Raising a lower bound a few Pauli strings at a time: 6 electrons in 6 orbitals of BeAl⁻ at 2.65 Å

BeAl⁻, with its nuclei 2.65 Å apart along z. We keep 6 electrons in 6 localized RHF/cc-pVTZ orbitals, and freeze the other 12. Filled in the mean field: 1 = s(Al), 2 = πx(Be–Al), 3 = σ(Be–Al). Empty: 4 = σ*(Be–Al), 5 = πx*(Be–Al), 6 = pz(Be).

We keep only the states in which each of the orbital pairs (1, 4), (2, 5) and (3, 6) holds one up and one down electron. Each electron is then a qubit, which is 0 in the first orbital of its pair and 1 in the second. Qubits 1, 2 and 3 are the pairs' up electrons, and 4, 5 and 6 their down electrons. Leaving out states can only raise the energy, so a lower bound for these qubits is not one for the whole active space. In Pauli strings, with rounded coefficients in millihartree and without its constant or any very small terms, H is defined as the average of this sum and its image under the exchange of qubits 1 ↔ 4, 2 ↔ 5 and 3 ↔ 6:
−30 X1 − 329 Z1 + 104 X2 − 172 Z2 − 22 X3 − 252 Z3 − 30 X1X2 + 8 X1Z2 − 3 Z1X2 − 41 X1X3 + 6 X1Z3 + 11 Y1Y3 − 6 Z1X3 + 15 Z1Z3 + 60 X1X4 + 14 X1Z4 + 8 Z1Z4 − 23 X1X5 + 3 X1Z5 − 26 Z1X5 + 10 Z1Z5 − 18 X1X6 − 5 Z1X6 − 20 X2X3 − 23 X2Z3 + 11 Z2X3 + 11 Z2Z3 + 55 X2X5 − 50 X2Z5 + 17 Z2Z5 − 12 X2X6 − 2 X2Z6 + 14 Z2X6 + 4 Z2Z6 + 67 X3X6 + 8 X3Z6 + 7 Z3Z6

E₀ is the lowest eigenvalue of this H. Its energy is linear in the moments, the expectation values of Pauli strings. As H is real, we can take the state to be real, so that strings with an odd number of Y's have moment zero. We also average the state over the exchange, so that a string and its image have the same moment. Minimizing ⟨H⟩ over all values of the moments that meet a chosen set of necessary conditions is a semidefinite program, and gives a lower bound (the moment or sum-of-squares hierarchy, or bootstrap).

The conditions that we impose are:
- Box bounds: every moment is within ±1.
- The square O†O has ⟨O†O⟩ ≥ 0 for every real combination O of the operators in a chosen basis, so that their moment matrix ⟨A†B⟩ is positive semidefinite. The basis can hold 1 and any string on one or two qubits, times i if it has an odd number of Y's. Products follow from X² = Y² = Z² = 1, XY = iZ, YZ = iX and ZX = iY. A moment enters the program when it first appears in H or in a condition, so a larger basis can bring new unknowns. So we test a candidate on the known part of its matrix, leaving out the operators whose products with it are new moments.

This H is small enough to diagonalize, so we do that first. To make a trial state, we take the main kets of the exact lowest state, and optimize and round their amplitudes. This trial state, which we don't normalize, gives an upper bound. Its kets give the qubits in order, with Z = 1 on 0 and Z = −1 on 1.
ψ = 200|000000⟩ − 38|010010⟩ − 29|001001⟩ − 19|100100⟩ + 10|010000⟩ + 10|000010⟩ + 9|101000⟩ + 9|000101⟩ + 6|110000⟩ + 6|011000⟩ + 6|000110⟩ + 6|000011⟩ + 5|011011⟩ + 4|110110⟩ + 3|101101⟩ + 2|010100⟩ + 2|100010⟩ − 2|011010⟩ − 2|010011⟩ − |111010⟩ − |010111⟩
Its energy is U ≈ −710.858, and its correlation energy, counted from its first ket, is 30. By the gap we mean U minus the lower bound, and by a gain or loss a rise or fall of the lower bound. We also use E₀ to judge our progress and decide when to stop.

We start with these operators in the basis:
Basis: 1, X1, iY1, Z1, X2, iY2, Z2, X3, iY3, Z3, X4, iY4, Z4, X5, iY5, Z5, X6, iY6, Z6
The bound is then −724.17.

At each step we look for single operators or small groups that would rule out the current minimizer, and shortlist them, mainly by cheap estimates that use ψ. We try each candidate by solving again, and keep the one that raises the bound most per operator. Those that we show or work through are picked afterwards: the winner, and a sample that favours large gains and violations. Choices are made before rounding, and ties or very near ties are broken arbitrarily. Gains, losses and computed bounds follow from the rounded gaps, so a very small gain or loss shows as zero. Moments, matrix entries, weights and other diagnostics are each rounded from unrounded values, so they can disagree in the last digits, or show as zero when small. Numbers are computed in floating point unless they are called proved. Proved bounds are rounded outwards, and the windows between them come from the printed numbers, as do percentages. By the minimizer we mean the optimal moments, taken near their analytic centre if they aren't unique.

The dual solution is a certificate: it writes ⟨H⟩ as the bound plus nonnegative terms, such as weighted squares. A term's slack is its value in ψ, so the slacks add up to the gap and show where the bound, or ψ, falls short. In a tight certificate, an operator's square can therefore have a large weight only if the operator nearly annihilates ψ. A certificate's split into squares isn't unique, so squares that we quote in different places can come from different splits.

Step 1. The gap is 13.31. We try 30 candidates, and show 10.
Terms with most slack, taking at most one from each block: the square of X2 + X5 − 0.6 Z2 + 1.67 + … with weight 24 has 5.8.
(a) The minimizer has ⟨Z2Z5⟩ = 0.27 (0.98 in ψ), ⟨X2X5⟩ = −0.57 (−0.36 in ψ; coefficient 55 in ⟨H⟩, counting every term with this moment) and ⟨Z2⟩ = 0.80. For O = Z2 + Z5 − 0.9 X2X5 − 1.8,
⟨O†O⟩ = 6.05 + 2⟨Z2Z5⟩ − 7.2⟨Z2⟩ + 3.24⟨X2X5⟩ = 6.05 + 0.54 − 5.76 − 1.85 = −1.02, against 0.22 in ψ.
Adding X2X5 would bring in 4 new moments. It gains 6.43.
(b) The minimizer has ⟨Z1Z6⟩ = 0.994 (0.93 in ψ) and ⟨X3X6⟩ = −0.37 (−0.28 in ψ; coefficient 67 in ⟨H⟩). For O = Z6 − 0.9 Z1 + 0.4 iX3Y6,
⟨O†O⟩ = 1.97 − 1.8⟨Z1Z6⟩ + 0.8⟨X3X6⟩ = 1.970 − 1.789 − 0.296 = −0.115, against 0.070 in ψ.
Adding iX3Y6 would bring in 4 new moments. It gains 4.03.
Gains from other candidates: X1Z3 and iY1Z3 → 3.58; Z1X3 and iZ1Y3 → 3.54; iZ1Y3 → 3.40; iX2Y5 → 5.25; X2Z5 → 5.61; iY2X5 → 5.25; Z2X5 → 5.61; X3X6 → 3.79.
We keep X2X5. The new certificate has X2X5 in the square of Z2 + Z5 − 0.82 X2X5 − 1.97 + …, with weight 8.5, and its cross terms with X2X5 supply 27 of the coefficient 55 of ⟨X2X5⟩ in ⟨H⟩.

Step 2. The gap is 6.88. We try 30 candidates, and show 8.
Terms with most slack: the square of Z3 + Z6 + 0.67 Z1 − 3.53 + … with weight 6.5 has 3.0.
(a) The minimizer has ⟨Z3Z6⟩ = 0.71 (0.99 in ψ), ⟨Z3⟩ = 0.923, ⟨X3X6⟩ = −0.36 and ⟨Y3Y6⟩ = 0.36. For O = Z3 + Z6 + 0.7 iX3Y6 − 1.7,
⟨O†O⟩ = 5.38 + 2⟨Z3Z6⟩ − 1.4⟨Y3Y6⟩ − 6.8⟨Z3⟩ + 1.4⟨X3X6⟩ = 5.38 + 1.42 − 0.50 − 6.28 − 0.50 = −0.48, against 0.088 in ψ.
Adding iX3Y6 would bring in 4 new moments. It gains 3.55.
(b) The minimizer has ⟨Z1Z6⟩ = 0.994 (0.93 in ψ). For O = Z3 − 0.9 Z4 + 0.3 iY3X6,
⟨O†O⟩ = 1.9 − 1.8⟨Z1Z6⟩ + 0.6⟨X3X6⟩ = 1.900 − 1.789 − 0.216 = −0.105, against 0.056 in ψ.
Adding iY3X6 would bring in 4 new moments. It gains 3.55.
Gains from other candidates: iZ1Y3, iY3Z4 and iY3Z6 → 3.81; Z1X6 → 2.04; iZ1Y6 → 2.24; iY3Z4 → 2.24; Y3Y6 → 2.25; iY3Z6 → 2.98.
We keep iX3Y6. The new certificate has iX3Y6 in the square of iY6 + 0.98 X6 + 0.82 Z6 + 0.34 iX3Y6 − 1.33 + …, with weight 31, and its cross terms with iX3Y6 supply 17 of the coefficient 67 of ⟨X3X6⟩ in ⟨H⟩.

In tables, O combines the new operators, and perhaps some already in the basis, so that its square has a negative average at the minimizer.

Step 3. The gap is 3.33. We try 30 candidates, and show 7.
Terms with most slack: the square of Z4 + 0.86 Z1 + 0.73 Z6 − 3.12 + … with weight 8.4 has 1.5.
The off-diagonal moments that lower the minimizer's energy most, relative to ψ, are ⟨X1X4⟩ = −0.23 (−0.19 in ψ; coefficient 60 in ⟨H⟩), ⟨X1X3⟩ = 0.14 (0.09 in ψ; coefficient −41 in ⟨H⟩), ⟨X2X5⟩ = −0.384 (−0.357 in ψ; coefficient 55 in ⟨H⟩) and ⟨Z1X5⟩ = 0.13 (0.07 in ψ; coefficient −26 in ⟨H⟩).
The minimizer has ⟨Z1Z6⟩ = 0.9535 (0.931 in ψ), ⟨X1X3⟩ = 0.137 (0.09 in ψ; coefficient −41 in ⟨H⟩), ⟨X1X6⟩ = −0.040 and ⟨X3X6⟩ = −0.2793. For O = X3 + 0.95 iY3Z4 + 0.27 X6 − 0.13 X1,
⟨O†O⟩ = 1.9923 − 1.9⟨Z1Z6⟩ + 0.54⟨X3X6⟩ − 0.26⟨X1X3⟩ − 0.0702⟨X1X6⟩ = 1.9923 − 1.8117 − 0.1508 − 0.0356 + 0.0028 = −0.0030, against 0.051 in ψ.
Adding iY3Z4 would bring in 4 new moments. It gains 0.77.
Other candidates:
add | O | ⟨O†O⟩ | in ψ | gain
iY1Z4 | iY1 + 0.5 X1 − 0.5 iY1Z4 + 0.2 X4 | −0.049 | 0.0066 | 1.40
Z1X4 | X4 + 0.5 iY4 − 0.5 Z1X4 − 0.2 iY1 | −0.049 | 0.0066 | 1.32
iZ1Y4 | iY4 + 0.5 X4 − 0.5 iZ1Y4 + 0.2 X1 | −0.049 | 0.0066 | 1.40
Z1Z4 | Z1 + Z4 − Z1Z4 − 1 | −0.28 | 0.14 | 0.65
Z4X5 | Z4 + X5 − Z4X5 − 1 | −0.11 | 0.094 | 0.35
Z4X6 | X6 + 0.6 iY6 − 0.4 Z4X6 − 0.2 iY3 − 0.14 X4 | −0.014 | 0.013 | 0.84
We keep iY1Z4.

Step 4. The gap is 1.933. We try 29 candidates, and show 7.
Terms with most slack: the square of iY6 + 0.84 X6 + 0.8 X4 − 2.31 + … with weight 13 has 0.81.
Off the diagonal, the energy is lowered most by ⟨X1X3⟩ = 0.123 (0.088 in ψ; coefficient −41 in ⟨H⟩), ⟨X2X5⟩ = −0.378 (−0.357 in ψ; coefficient 55 in ⟨H⟩), ⟨X2⟩ = 0.066 (0.074 in ψ; coefficient 104 in ⟨H⟩) and ⟨X2X3⟩ = 0.078 (0.058 in ψ; coefficient −20 in ⟨H⟩).
add | O | ⟨O†O⟩ | in ψ | gain
iY1Z2 | iY1 − 0.4 iY1Z4 + 0.33 X1 − 0.3 iY1Z2 + 0.1 X4 | −0.014 | 0.019 | 0.289
iX1Y3 | Z1 − Z4 + 0.8 Z3 − 0.8 Z6 − 0.2 iX1Y3 | −0.045 | 0.039 | 0.589
iY1Z5 | iY1 + 0.4 X1 − 0.34 iY1Z4 − 0.3 iY1Z5 + 0.1 X4 | −0.014 | 0.019 | 0.313
Z1Z5 | Z1 − 0.9 Z1Z5 + 0.5 X2X5 | −0.14 | 0.049 | 0.330
iZ2Y4 | iY4 + 0.8 X4 − 0.3 iZ2Y4 − 0.1 X6 − 0.1 iY1Z4 | −0.018 | 0.022 | 0.340
iX2Y5 | X2X5 + 0.9 Z4 + 0.8 iX2Y5 − 0.5 | −0.26 | 0.071 | 0.486
iY2X5 | X2X5 + 0.9 Z1 + 0.8 iY2X5 − 0.5 | −0.26 | 0.071 | 0.486
We keep iX1Y3. The new certificate has iX1Y3 in the square of Z3 + 0.64 Z1 − 0.15 iX1Y3 − 1.43 + …, with weight 20, and its cross terms with iX1Y3 supply −6.3 of the coefficient −41 of ⟨X1X3⟩ in ⟨H⟩.

Step 5. The gap is 1.344. We try 29 candidates, and show 8.
Terms with most slack: the square of Z3 − 0.9 X2 + 0.84 Z1 − 2.52 + … with weight 10 has 0.66.
(a) The minimizer has ⟨Z1X2X5⟩ = −0.54 (−0.35 in ψ; coefficient 0 in ⟨H⟩), ⟨Z1⟩ = 0.97, ⟨Z2⟩ = 0.91 and ⟨X2X5⟩ = −0.37. For O = X2X5 + 0.9 Z4 + 0.8 iX2Y5 − 0.5,
⟨O†O⟩ = 2.7 + 1.8⟨Z1X2X5⟩ − 1.6⟨Z2⟩ − ⟨X2X5⟩ − 0.9⟨Z1⟩ = 2.70 − 0.97 − 1.46 + 0.37 − 0.87 = −0.23, against 0.071 in ψ.
Adding iX2Y5 would bring in 7 new moments. It gains 0.521.
(b) For O = X2X5 + 0.9 iY2X5 + 0.5 Z1,
⟨O†O⟩ = 2.06 − 1.8⟨Z2⟩ + ⟨Z1X2X5⟩ = 2.060 − 1.638 − 0.540 = −0.118, against 0.049 in ψ.
Adding iY2X5 would bring in 7 new moments. It gains 0.521.
Gains from other candidates: X1Z2 and iY1Z2 → 0.284; Z1X2 → 0.320; iX1Y4 → 0.303; iY1X4 → 0.308; X1Z5 → 0.280; Z2X4 and iZ2Y4 → 0.342.
We keep iX2Y5.

Step 6. The gap is 0.823. We try 30 candidates, and show 7.
Off the diagonal, the energy is lowered most by ⟨X2X3⟩ = 0.089 (0.058 in ψ; coefficient −20 in ⟨H⟩), ⟨Z1X5⟩ = 0.088 (0.074 in ψ; coefficient −26 in ⟨H⟩) and ⟨X1X3⟩ = 0.096 (0.088 in ψ; coefficient −41 in ⟨H⟩).
add | O | ⟨O†O⟩ | in ψ | gain
Z1X3, iZ1Y3 | X3 + iY3 − Z1X3 − iZ1Y3 − 0.2 X1 | −0.040 | 0.0046 | 0.112
iX1Y4 | Z1 + Z4 − 0.9 Z2 − 0.9 Z5 + 0.7 X2X5 + 0.4 iX1Y4 | −0.045 | 0.063 | 0.095
iY1X4 | Z1 + Z4 − 0.9 Z2 − 0.9 Z5 + 0.7 X2X5 + 0.4 iY1X4 | −0.045 | 0.063 | 0.098
iY2X3 | Z3 + 0.28 iX3Y6 + 0.25 Z1 − 0.12 iX1Y3 − 0.07 iY2X3 − 1.2 | −0.0017 | 0.0046 | 0.248
iX2Y3 | Z3 + 0.3 iX3Y6 + 0.12 Z2 − 0.1 iX1Y3 − 0.1 iX2Y3 − 1.06 | −0.0027 | 0.0054 | 0.248
Z2Z3 | Z2 + Z3 − Z2Z3 − 1 | −0.042 | 0.024 | 0.043
Z2Z5 | Z2 − 0.86 Z2Z5 + 0.85 Z5 + 0.7 iX2Y5 − 0.9 | −0.023 | 0.0080 | 0.086
We keep iY2X3.

Step 7. The gap is 0.575. We try 30 candidates, and show 5.
Terms with most slack: the square of X2 − 0.91 Z3 + 0.81 iY2 + 1.85 + … with weight 25 has 0.21.
Off the diagonal, the energy is lowered most by ⟨Z1X5⟩ = 0.088 (0.074 in ψ; coefficient −26 in ⟨H⟩), ⟨X2X5⟩ = −0.362 (−0.357 in ψ; coefficient 55 in ⟨H⟩), ⟨X1X3⟩ = 0.094 (0.088 in ψ; coefficient −41 in ⟨H⟩) and ⟨X2Z5⟩ = 0.115 (0.111 in ψ; coefficient −50 in ⟨H⟩).
add | O | ⟨O†O⟩ | in ψ | gain
iX1Y4 | Z1 − 0.9 Z2 + 0.4 X2X5 + 0.2 iX1Y4 − 0.1 X2 − 0.1 iX1Y3 | −0.014 | 0.010 | 0.076
iY1X4 | Z4 + 0.9 Z1 − 0.9 Z2 − 0.9 Z5 + 0.7 X2X5 + 0.37 iY1X4 | −0.025 | 0.062 | 0.077
Z2X3, iZ2Y3 | X3 + iY3 − Z2X3 − iZ2Y3 + 0.1 iY2 | −0.015 | 0.012 | 0.052
Y2Y5 | X3 + iY3 + 0.85 Y2Y5 − 0.8 iX2Y5 + 0.3 X6 − 0.3 | −0.010 | 0.022 | 0.024
Z4X6, iZ4Y6 | X6 + iY6 − Z4X6 − iZ4Y6 − 0.2 X4 | −0.021 | 0.0046 | 0.051
We keep iY1X4.

Step 8. The gap is 0.498. We try 30 candidates, and show 5.
add | O | ⟨O†O⟩ | in ψ | gain
iX1Y2 | (no short one found with round coefficients and a sizeable violation) | – | – | 0.074
Y1Y2 | X4 + 0.99 iY4 − 0.19 iY1Z4 + 0.09 iY6 + 0.07 iY5 + 0.03 Y1Y2 | −0.00024 | 0.0013 | 0.019
Z1Z3 | Z1 + Z3 − Z1Z3 − 0.2 iX1Y3 − 1 | −0.018 | 0.0046 | 0.038
iX1Y4 | iY2 − iY5 + 0.9 iX1Y4 − 0.9 iY1X4 + 0.7 X2 − 0.7 X5 | −0.017 | 0.028 | 0.004
Z2Z3 | Z2 + Z3 − Z2Z3 − 0.1 iY2X3 − 1 | −0.0084 | 0.012 | 0.005
We keep iX1Y2.

Step 9. The gap is 0.424. We try 30 candidates, and show 7.
Terms with most slack: the square of X2 + 0.86 iY2 − 0.65 Z3 + 1.77 + … with weight 33 has 0.14.
Off the diagonal, the energy is lowered most by ⟨X2X5⟩ = −0.363 (−0.357 in ψ; coefficient 55 in ⟨H⟩), ⟨X1X3⟩ = 0.094 (0.088 in ψ; coefficient −41 in ⟨H⟩) and ⟨X1X5⟩ = 0.010 (0.003 in ψ; coefficient −23 in ⟨H⟩).
add | O | ⟨O†O⟩ | in ψ | gain
Y1Y2, iY2X4, Y2Y4 | iY5 − iY2X4 + Y2Y4 + 0.9 X5 − 0.4 iY2 − 0.2 Y1Y2 | −0.053 | 0.023 | 0.057
Y2Y5 | X2X5 + Y2Y5 − 0.9 X1 − 0.9 X4 − 0.7 iY1 − 0.7 iY4 | −0.10 | 0.028 | 0.029
Z2X5 | X1 + iY1 − 0.6 Z2X5 − 0.5 iY5 − 0.2 iY4 − 0.09 X3 | −0.015 | 0.018 | 0.002
X3Z6 | iY6 + 0.95 X6 + 0.28 X3Z6 + 0.1 iY4 + 0.06 iY5 − 0.03 iX2Y5 | −0.00041 | 0.0011 | 0.036
iY3Z6 | X6 + 0.95 iY6 − 0.28 iY3Z6 − 0.09 X4 − 0.06 X5 + 0.02 X2X5 | −0.00021 | 0.00088 | 0.044
iZ3Y6 | X3 + 0.95 iY3 − 0.28 iZ3Y6 − 0.09 X1 − 0.06 X2 + 0.02 X2X5 | −0.00021 | 0.00088 | 0.044
Z4X6, iZ4Y6 | X6 + iY6 − Z4X6 − iZ4Y6 − 0.2 X4 | −0.011 | 0.0046 | 0.019
We keep iY3Z6.

Step 10. The gap is 0.380. We try 30 candidates, and show 8.
add | O | ⟨O†O⟩ | in ψ | gain
Z1X3, iZ1Y3 | X3 + iY3 − Z1X3 − iZ1Y3 − 0.2 X1 | −0.015 | 0.0046 | 0.032
Z1Z3 | Z1 + Z3 − Z1Z3 − 0.2 iX1Y3 − 1 | −0.015 | 0.0046 | 0.022
iX1Y5 | (no short one found with round coefficients and a sizeable violation) | – | – | 0.036
Y2Y5 | X2X5 + Y2Y5 − 0.9 X1 − 0.9 X4 − 0.7 iY1 − 0.7 iY4 | −0.10 | 0.028 | 0.032
Z2X5 | X3 + iY3Z6 − 0.8 Z2X5 − 0.6 iY5 + 0.2 X5 | −0.026 | 0.030 | 0.006
Z3Z4 | Z3 + Z4 − Z3Z4 − 1 | −0.013 | 0.0033 | 0.011
X3Z6 | X3Z6 + 0.96 iY3Z6 + 0.29 iY6 + 0.26 iY1 − 0.17 iY1Z4 + 0.06 iY2 | −0.00057 | 0.0027 | 0.009
X4Z6, iY4Z6 | X4 + iY4 − X4Z6 − iY4Z6 − 0.2 X6 | −0.015 | 0.0046 | 0.037
We keep iX1Y5.

Step 11. The gap is 0.344. We try 30 candidates, and show 7.
add | O | ⟨O†O⟩ | in ψ | gain
X1X2, iX3Y5, Y3Y5 | iX3Y5 + 0.9 iX1Y2 − 0.9 Y3Y5 + 0.8 X1X2 | −0.33 | 0.27 | 0.047
X1Z3, iY1Z3 | X1 + iY1 − X1Z3 − iY1Z3 + 0.2 iY3 | −0.012 | 0.0046 | 0.044
iY1Z3 | (no short one found with round coefficients and a sizeable violation) | – | – | 0.029
Z1Z3 | Z1 + Z3 − Z1Z3 − 0.2 iX1Y3 − 1 | −0.012 | 0.0046 | 0.015
X1X5 | iX1Y5 + 0.9 X1X5 − 0.4 iX1Y2 + 0.3 iY2X3 | −0.10 | 0.10 | 0.009
Z2Z3 | Z2 + Z3 − Z2Z3 − 0.1 iY2X3 − 1 | −0.018 | 0.012 | 0.016
Y2Y5 | X4 + iY4 + 0.95 iX2Y5 − 0.9 Y2Y5 + 0.4 Z2 + 0.2 X1 | −0.017 | 0.014 | 0.028
We keep iY1Z3.

Step 12. The gap is 0.315. We try 29 candidates, and show 6.
add | O | ⟨O†O⟩ | in ψ | gain
X1X2 | iY5 − iX1Y2 + 0.9 X5 − 0.9 X1X2 − 0.4 iY2 + 0.4 iX1Y5 | −0.021 | 0.020 | 0.012
X1X2, iX3Y5, Y3Y5 | iX3Y5 + 0.9 iX1Y2 − 0.8 Y3Y5 + 0.7 X1X2 | −0.42 | 0.30 | 0.047
X1X5 | iX1Y5 + 0.9 X1X5 − 0.4 iX1Y2 + 0.4 iY2X3 | −0.16 | 0.17 | 0.012
Y1Y5 | iX1Y5 − 0.9 Y1Y5 + 0.4 iY2X3 | −0.091 | 0.23 | 0.016
Y2Y5 | X1 + X4 − X2X5 − Y2Y5 + 0.8 iY1 + 0.8 iY4 | −0.043 | 0.027 | 0.027
Z2X5 | X3 + iY3 − 0.8 Z2X5 + 0.7 X5 − 0.3 iY6 − 0.24 iY2 | −0.014 | 0.021 | 0.004
We keep Y2Y5.

Step 13. The gap is 0.288. We try 31 candidates, and show 8.
Terms with most slack: the square of X2 + 0.84 iY2 − 0.62 Z2 + 1.76 + … with weight 30 has 0.11.
add | O | ⟨O†O⟩ | in ψ | gain
Y1Y2 | X2X5 + Y2Y5 − 0.9 iX1Y2 + 0.9 Y1Y2 | −0.037 | 0.051 | 0.017
X1X3 | X1X3 + 0.9 iX1Y3 − 0.9 Y2Y5 + 0.8 iX2Y5 | −0.21 | 0.16 | 0.003
X1Z3 | X1 + iY1 − X1Z3 − iY1Z3 + 0.2 iY3 | −0.0095 | 0.0046 | 0.019
iZ1Y3 | (no short one found with round coefficients and a sizeable violation) | – | – | 0.021
iX4Y5, Y4Y5 | iX4Y5 − Y4Y5 − 0.8 X2X5 − 0.8 Y2Y5 + 0.2 iX1Y5 | −0.051 | 0.035 | 0.039
iX4Y5, Y4Y5, Y5Y6 | iX4Y5 − Y4Y5 − 0.8 X2X5 − 0.8 Y2Y5 + 0.2 iX1Y5 − 0.1 Y5Y6 | −0.061 | 0.026 | 0.050
X4X6 | Y2Y5 − 0.9 iX2Y5 − 0.4 Z4 − 0.2 X4X6 | −0.034 | 0.051 | 0.003
Z4X6, iZ4Y6 | X6 + iY6 − Z4X6 − iZ4Y6 − 0.2 X4 | −0.0095 | 0.0046 | 0.022
We keep iZ1Y3.

Step 14. The gap is 0.267. We try 29 candidates, and show 9.
add | O | ⟨O†O⟩ | in ψ | gain
iY1X2 | X2X5 + 0.9 iX2Y5 − 0.8 iX1Y2 + 0.7 iY1X2 + 0.3 iX1Y5 + 0.4 | −0.025 | 0.043 | 0.008
Y1Y2 | X2X5 + Y2Y5 + 0.9 Y1Y2 − 0.8 iX1Y2 + 0.1 iY5 | −0.041 | 0.040 | 0.018
X1X3 | X1X3 + 0.9 iX1Y3 − 0.9 Y2Y5 + 0.8 iX2Y5 | −0.23 | 0.16 | 0.003
X1X5 | iX1Y5 + 0.9 X1X5 + 0.6 Z2 − 0.6 Z5 − 0.4 iX1Y2 − 0.2 iY2X3 | −0.086 | 0.052 | 0.014
Y2Y3 | iY1 − iY1Z4 + 0.8 iY2X3 − 0.7 Y2Y3 − 0.2 iY4 − 0.2 iX1Y5 | −0.017 | 0.10 | 0.005
iY2X5 | iX2Y5 − 0.9 Y2Y5 + 0.8 X2X5 + 0.74 iY2X5 + 0.47 Z2 + 0.2 Z6 | −0.0021 | 0.0058 | 0.020
Z2X5 | X1 + iY1 + 0.8 iY5 + 0.8 Z2X5 + 0.2 X4 | −0.051 | 0.035 | 0.011
iX4Y5, Y4Y5 | iX4Y5 − Y4Y5 − 0.8 X2X5 − 0.8 Y2Y5 + 0.2 iX1Y5 | −0.051 | 0.035 | 0.044
X4X6 | Y2Y5 − 0.9 iX2Y5 − 0.4 Z4 − 0.2 X4X6 | −0.037 | 0.051 | 0.003
We keep iX4Y5 and Y4Y5. To see why iX4Y5 and Y4Y5 go together, note that iX4Y5|000000⟩ = Y4Y5|000000⟩. So this ket of ψ is annihilated by iX4Y5 − Y4Y5. Its square averages to 0.047 in ψ, against 1.0 for iX4Y5 alone.

With 15 operators added, the bound is −711.081 and the gap is 0.223. We stop here, because little is left to gain in this way.

Putting every allowed operator into the basis would leave a gap of 0.127.

To see which of the first 13 choices still matter, we take each out of the final basis in turn:
operators | gain when added | loss if removed now
X2X5 | 6.43 | 0.024
iX3Y6 | 3.55 | 0.092
iY1Z4 | 1.40 | 0.008
iX1Y3 | 0.589 | 0.222
iX2Y5 | 0.521 | 0.163
iY2X3 | 0.248 | 0.104
iY1X4 | 0.077 | 0.147
iX1Y2 | 0.074 | 0.036
iY3Z6 | 0.044 | 0.044
iX1Y5 | 0.036 | 0.030
iY1Z3 | 0.029 | 0.038
Y2Y5 | 0.027 | 0.037
iZ1Y3 | 0.021 | 0.026

The sum-of-squares certificate for the conditions that we chose, rounded to rational numbers and verified in exact arithmetic, proves E₀ ≥ −711.081. These are some of its main squares:
weight | operator | slack
74 | X4 + 0.94 iY4 + 0.29 X1 + 0.28 iY1 + … | 0.035
62 | X6 + 0.82 iY6 + 0.53 X3 + 0.5 iY3 + … | 0.043
41 | Z1 + 0.51 X1 + 0.48 iY1 − 0.98 + … | 0.025
37 | X2 + 0.9 iY2 − 0.55 Z2 + 1.24 + … | 0.066
30 | X3 + 0.99 iY3 − 0.62 X1 − 0.59 iY1 + … | 0.024
7.6 | X1 + 0.96 iY1 + 0.78 Z3 − 0.53 + … | 0.014
Note that X4|000000⟩ = −iY4|000000⟩. So this ket of ψ is annihilated by X4 + iY4. Its square averages to 0.047 in ψ, against 1.0 for X4 alone.
Note that X6|000000⟩ = −iY6|000000⟩. So this ket of ψ is annihilated by X6 + iY6. Its square averages to 0.092 in ψ, against 1.0 for X6 alone.
Note that Z1|000000⟩ = |000000⟩. So this ket of ψ is annihilated by Z1 − 1. Its square averages to 0.047 in ψ, against 1.0 for Z1 alone.

With the trial state, we have proved −711.081 ≤ E₀ ≤ −710.858, a window of 0.223, or 0.74% of ψ's correlation energy. Our earlier diagonalization gave E₀ ≈ −710.986, so the lower bound is off by 0.095 and the upper by 0.128.